Contact forces on a line: energy bounds for AAB, AAC and AABC with masses 1 : 1 : 2

Particles on a continuous line, at zero total momentum, have H = Σpᵢ²/2mᵢ − Σgᵢⱼ δ(xᵢ − xⱼ), with ħ = 1, masses m_A = 1, m_B = 1 and m_C = 2, and couplings g_AA = 0, g_AB = 4, g_AC = 2 and g_BC = 1. Like particles are bosons. Bound the bottom E of the spectrum of AAB, AAC and AABC, and test its stability.

Bounds given as decimals are rounded outwards (lower ones down, upper ones up), and decimal values of ε down. Percentages come from the printed numbers.

Pairs. If the kinetic energy is shared out as Σaᵢⱼpᵢⱼ², with pᵢⱼ conjugate to xᵢ − xⱼ, each attractive pair contributes at least −g²/4a. With μ the reduced mass, the naive a = 1/[2μ(N − 1)], for N particles, drops the pairs' overall motion, and Hall and Post's a = (mᵢ + mⱼ)/(2μΣm) does not. Their optimized version also mixes spectators' momenta into each pᵢⱼ (particles are numbered alphabetically). Percentages are gaps to the best upper bound, relative to its size.
For AAB, the attractive pairs AB get a = 1/2 and E ≥ 2 × (−8) = −16 (93%), or a = 2/3 and E ≥ 2 × (−6) = −12 (44%). With p₁₃ = (p₁ − p₃)/2 − (19/82)p₂, the shares can be a = 0.9325, rounded down, and E ≥ −8.580 (3.3%).
For AAC, the attractive pairs AC get a = 3/8 and E ≥ 2 × (−8/3) = −16/3 (97%), or a = 9/16 and E ≥ 2 × (−16/9) = −32/9 (31%). With p₁₃ = (p₁ − p₃)/2 − (21/64)p₂, the shares can be a = 0.7281, rounded down, and E ≥ −2.747 (1.5%).
For AABC, the attractive pairs AB, AC and BC get a = (1/3, 1/4, 1/4) and E ≥ 2 × (−12) + 2 × (−4) − 1 = −33 (126%), or a = (2/5, 9/20, 9/20) and E ≥ 2 × (−10) + 2 × (−20/9) − 5/9 = −25 (71%). With p₁₃ = (p₁ − p₃)/2 − (11/64)p₂ − (1/32)p₄, p₁₄ = (p₁ − p₄)/2 − (4/35)p₂ + (1/70)p₃ and p₃₄ = (p₃ − p₄)/2 + (1/22)(p₁ + p₂), the shares can be a = (0.7749, 0.3974, 0.1991), rounded down, and E ≥ −16.62 (14%).

Orderings. Cut space into the orderings of the particles, and split each contact's g into shares y and y′ for the two orderings that meet there. In one ordering, give the particles numbers u that step up by y from left to right. Completing the squares |∂ᵢΨ + 2mᵢuᵢΨ|², with Σmu shifted to 0, absorbs those shares and leaves the energy ε = −2[Σmu² − (Σmu)²/Σm], so E ≥ min ε. One choice is y = g/2. Another is Barta's, 2mᵢuᵢ = −∂ᵢ ln ψ for ψ = exp(−Σκᵢⱼ|xᵢ − xⱼ|) with κ = μg, and then ε is ψ's local energy. Mirror images are counted together.
For AAB, κ = 0 (AA) and 2 (AB).
ordering | ε for y = g/2 | 2mu from ψ | its ε
AAB | −16/3 | −2, −2, 4 | −12
ABA | −16 | −2, 0, 2 | −4
Halving is limited by ABA, where u = (0, 2, 4) and E ≥ −2[20 − 6²/3] = −16 (93%). Barta's choice is limited by AAB, and gives E ≥ −12 (44%).
For AAC, κ = 0 (AA) and 4/3 (AC).
ordering | ε for y = g/2 | 2mu from ψ | its ε
AAC | −2 | −4/3, −4/3, 8/3 | −32/9
ACA | −4 | −4/3, 0, 4/3 | −16/9
Halving is limited by ACA, where u = (0, 1, 2) and E ≥ −2[6 − 4²/4] = −4 (48%). Barta's choice is limited by AAC, and gives E ≥ −32/9 (31%).
For AABC, κ = 0 (AA), 2 (AB), 4/3 (AC) and 2/3 (BC).
ordering | ε for y = g/2 | 2mu from ψ | its ε
AABC | −67/5 | −10/3, −10/3, 10/3, 10/3 | −175/9
AACB | −18/5 | −10/3, −10/3, 2, 14/3 | −23
ABAC | −188/5 | −10/3, −2/3, 2/3, 10/3 | −79/9
ABCA | −67/5 | −10/3, −2/3, 2/3, 10/3 | −103/9
ACAB | −92/5 | −10/3, −2/3, −2/3, 14/3 | −151/9
BAAC | −12 | −14/3, 2/3, 2/3, 10/3 | −127/9
Halving is limited by ABAC, where u = (0, 2, 4, 5) and E ≥ −2[70 − 16²/5] = −188/5 (158%). Barta's choice is limited by AACB, and gives E ≥ −23 (58%).

Best shares. Maximizing min ε, with y + y′ ≥ g at each contact, is a convex problem, whose solution is rounded here. The last column compares its multipliers with the orderings' probabilities in the best one-term trial state, each rounded so that they add up to 1. For AAB:
ordering | y | ε | probability
AAB | 0, 2.54 | −8.603 | 0.634 / 0.554
ABA | 1.46, 1.46 | −8.527 | 0.366 / 0.446
So E ≥ −8.603, and with six decimals in y, E ≥ −8.575 (3.2%, 0.04 s).
For AAC:
ordering | y | ε | probability
AAC | 0, 1.17 | −2.738 | 0.586 / 0.528
ACA | 0.83, 0.83 | −2.756 | 0.414 / 0.472
So E ≥ −2.756, and with six decimals in y, E ≥ −2.746 (1.5%, 0.01 s).
For AABC:
ordering | y | ε | probability
AABC | 0, 2.74, −0.41 | −14.83 | 0.156 / 0.142
AACB | 0, 1.78, 1.41 | −14.81 | 0.144 / 0.116
ABAC | 1.43, 1.26, 0.45 | −14.74 | 0.168 / 0.203
ABCA | 1.74, 0.5, 1.55 | −14.78 | 0.200 / 0.214
ACAB | 1.27, 0.22, 2.26 | −14.81 | 0.182 / 0.167
BAAC | 2.57, 0, 0.73 | −14.85 | 0.150 / 0.158
So E ≥ −14.85, and with six decimals in y, E ≥ −14.80 (1.5%, 0.03 s).

Upper bounds. The state exp(−Σ c × gap between neighbours) is continuous if each rate c depends only on the two groups that the gap separates, and an ordering then has weight Π1/c, as does its mirror image.
For AAB, ψ has c = 2 (A|AB) and 4 (B|AA), and the weighted mean of its ε gives E ≤ −8. Rates (2.3, 3.7) give −8.243, and a sum of six such terms gives −8.309 (0.3 s).
For AAC, ψ has c = 4/3 (A|AC) and 8/3 (C|AA), and the weighted mean of its ε gives E ≤ −8/3. Rates (1.4, 2.5) give −2.695, and a sum of six such terms gives −2.706 (0.4 s).
For AABC, ψ has c = 10/3 (A|ABC), 14/3 (B|AAC), 10/3 (C|AAB), 20/3 (AA|BC) and 4 (AB|AC), and the weighted mean of its ε gives E ≤ −14.31. Rates (3.5, 4.5, 3.7, 6.3, 4.4) give −14.51, and a sum of six such terms gives −14.58 (5.2 s).

Result. The same method bounds the fragments, whose energies are the break-up thresholds. For AAB, −8.575 ≤ E ≤ −8.309. The thresholds obey E(AB) ≥ −4 and E(AA) ≥ 0, so AAB is stable by at least 4.3. For AAC, −2.746 ≤ E ≤ −2.706. The thresholds obey E(AC) ≥ −4/3 and E(AA) ≥ 0, so AAC is stable by at least 1.3. For AABC, −14.80 ≤ E ≤ −14.58. The thresholds obey E(AAB) ≥ −8.58, E(ABC) ≥ −6.94, E(AC) + E(AB) ≥ −5.34 and E(AAC) ≥ −2.75, and the rest are no lower than the last, so AABC is stable by at least 6.0.